Local-energy lower bounds in the S sector of charges −2, −1, +4 with masses 1, 1, 2

Particles 1, 2 and 3 have charges −2, −1, +4 and masses 1, 1, 2, and move in continuous space. With ħ = 1,
H = p₁²/2 + p₂²/2 + p₃²/4 − 8/r₁ − 4/r₂ + 2/r₁₂,
where r₁ and r₂ are measured from particle 3 and p₃ = −p₁ − p₂.
The S sector has L = 0 and even parity. Its continuum starts at E∞ = −64/3, the 1s energy of the pair (1, 3), whose reduced mass is 2/3. Bound the bottom E₁ of its spectrum from below without knowing any higher level, with gaps relative to the binding energy B = E∞ − E₁.

Bounds and the final range are rounded outwards (lower ends down, upper ends up). Gaps come from the printed numbers.

Barta's inequality. Take φ = exp(−S), which needn't be normalizable. Writing ψ = φf gives ⟨H⟩ = ∫ |φ|² Σᵢ|∇ᵢf|²/(2mᵢ) + ⟨Hφ/φ⟩, so E₁ is at least the infimum of the local energy Hφ/φ = V + Σᵢ(ΔᵢS − |∇ᵢS|²)/(2mᵢ). The poles of the potential V cancel if S's slope in each distance is exactly that pair's reduced mass times its attraction, here (2/3) × 8, (2/3) × 4 and −0.5 × 2. That gives S₀ = (16/3)r₁ + (8/3)r₂ − r₁₂ and, with θᵢ the angle at particle i,
Hφ/φ = −83/3 + (16/3) cos θ₁ + (8/3) cos θ₂ − (64/9) cos θ₃.
This is least on a straight line, since a stationary triangle would need all three cosines' coefficients to share a strict sign. With particle 1, 2 or 3 in the middle it is −337/9, −289/9 or −113/9, so E₁ ≥ −337/9. Dropping the repulsion and p₃² gives −40, which is worse. From above, 140 Hylleraas terms give E₁ ≤ −23.0634, which sets the scale B ≈ 1.730.

Cubic corrections. Take S = S₀ + P/(ℓ² + r₁² + r₂²) with ℓ = 0.4, where the cubic P leaves those slopes unchanged wherever two particles meet. Hφ/φ is concave in P, so the best P solves a convex problem. Its terms were dropped one at a time, always the one least missed on a sample of triangles. The table admits them in the reverse order, and gives the best bound so far:
term added | E₁ ≥ | gap/B
r₁₂² | −337/9 | 8.3
r₂(r₁² − r₁₂²) | −33.6 | 6.1
r₁³ | −29.85 | 3.9
[r₁r₂(r₁ + r₂ − r₁₂) + r₁₂(r₁² + r₂²)/2] | −29.03 | 3.4
r₁(r₂² − r₁₂²) | −28.79 | 3.3
r₂³ | −28.73 | 3.3
r₁₂³ | −27.07 | 2.3
r₁² | −26.7 | 2.1
r₂² | −26.28 | 1.9
r₁₂(r₁² − r₂²) | −26.28 | 1.9
With all the terms, ℓ = 0.2 gives −26.76, ℓ = 0.9 gives −26.8 and ℓ = 2 gives −29.

Certificates. Clearing denominators turns Hφ/φ − E into a polynomial of degree 11, and its Bernstein coefficients are checked to be nonnegative on boxes of size and shape that cover all triangles, however large. With P's coefficients rounded, which can cost a little,
P = 0.45r₁₂² − 0.78r₂(r₁² − r₁₂²) proves E₁ ≥ −33.7;
P = 0.29r₁₂² − 1.1r₁³ − 0.61r₂(r₁² − r₁₂²) + 0.24[r₁r₂(r₁ + r₂ − r₁₂) + r₁₂(r₁² + r₂²)/2] proves E₁ ≥ −29.12;
P = 0.367r₁² + 0.266r₂² + 0.213r₁₂² − 1.66r₁³ − 0.875r₂³ − 0.481r₁₂³ − 0.865r₁(r₂² − r₁₂²) − 1.14r₂(r₁² − r₁₂²) + 1.12[r₁r₂(r₁ + r₂ − r₁₂) + r₁₂(r₁² + r₂²)/2] proves E₁ ≥ −26.28. On a few triangles, the local energy of S₀ compares as follows with that for the last P, whose three parts use the unrounded slopes:
r₁, r₂, r₁₂ | Hφ/φ for S₀ | S's three slopes | V | terms linear in S | quadratic term | Hφ/φ
0.1, 0.2, 0.1 | −37.4 | 5.42, 2.72, −0.540 | −80.0 | 92.4 | −36.7 | −24.3
0.1, 0.5, 0.4 | −37.4 | 5.32, 2.04, 0.320 | −83.0 | 86.8 | −28.8 | −25.0
0.2, 0.1, 0.1 | −32.1 | 5.11, 2.80, −0.566 | −60.0 | 69.1 | −31.6 | −22.5
0.2, 0.3, 0.4 | −19.9 | 5.10, 2.62, 0.231 | −48.3 | 48.5 | −24.4 | −24.2
0.2, 1, 1 | −25.2 | 5.23, 1.53, 0.640 | −42.0 | 41.7 | −24.4 | −24.7
0.3, 0.4, 0.5 | −22.3 | 4.68, 2.37, 0.398 | −32.7 | 29.8 | −22.7 | −25.6
0.5, 0.2, 0.4 | −28.2 | 3.90, 2.84, 0.152 | −31.00 | 32.95 | −21.46 | −19.51
0.6, 0.8, 1 | −22.3 | 4.15, 2.05, 0.610 | −16.3 | 12.8 | −19.0 | −22.5

What holds the cubic bound down at ℓ = 0.4. The dual optimum (uncertified) is a distribution over the triangles where Hφ/φ is least. Each row merges nearby triangles and shows the heaviest:
weight | r₁, r₂, r₁₂
54% | 0.267, 0.519, 0.668
14% | 0.181, 0.181, ≈ 0 (flat)
13% | infinitely large, as 1.00 : 1.00 : ≈ 0 (flat)
11% | infinitely large, as ≈ 0 : 1.00 : 1.00 (flat)
5% | ≈ 0, 0.478, 0.478 (flat)
3% | 0.305, ≈ 0, 0.305 (flat)
< 1% | all others

Higher degrees. Take S = S₀ + P/(ℓ² + r₁² + r₂²)ⁿ, with P of degree 2n + 1 and ℓ from a coarse scan:
n | coefficients | ℓ | E₁ ≥ | gap/B | seconds
1 | 10 | 0.4 | −26.28 | 1.9 | 0.9
2 | 40 | 0.4 | −23.429 | 0.21 | 4
3 | 98 | 0.3 | −23.1289 | 0.038 | 40
So −23.1289 ≤ E₁ ≤ −23.0634. The binding energy lies between 1.7300 and 1.7956.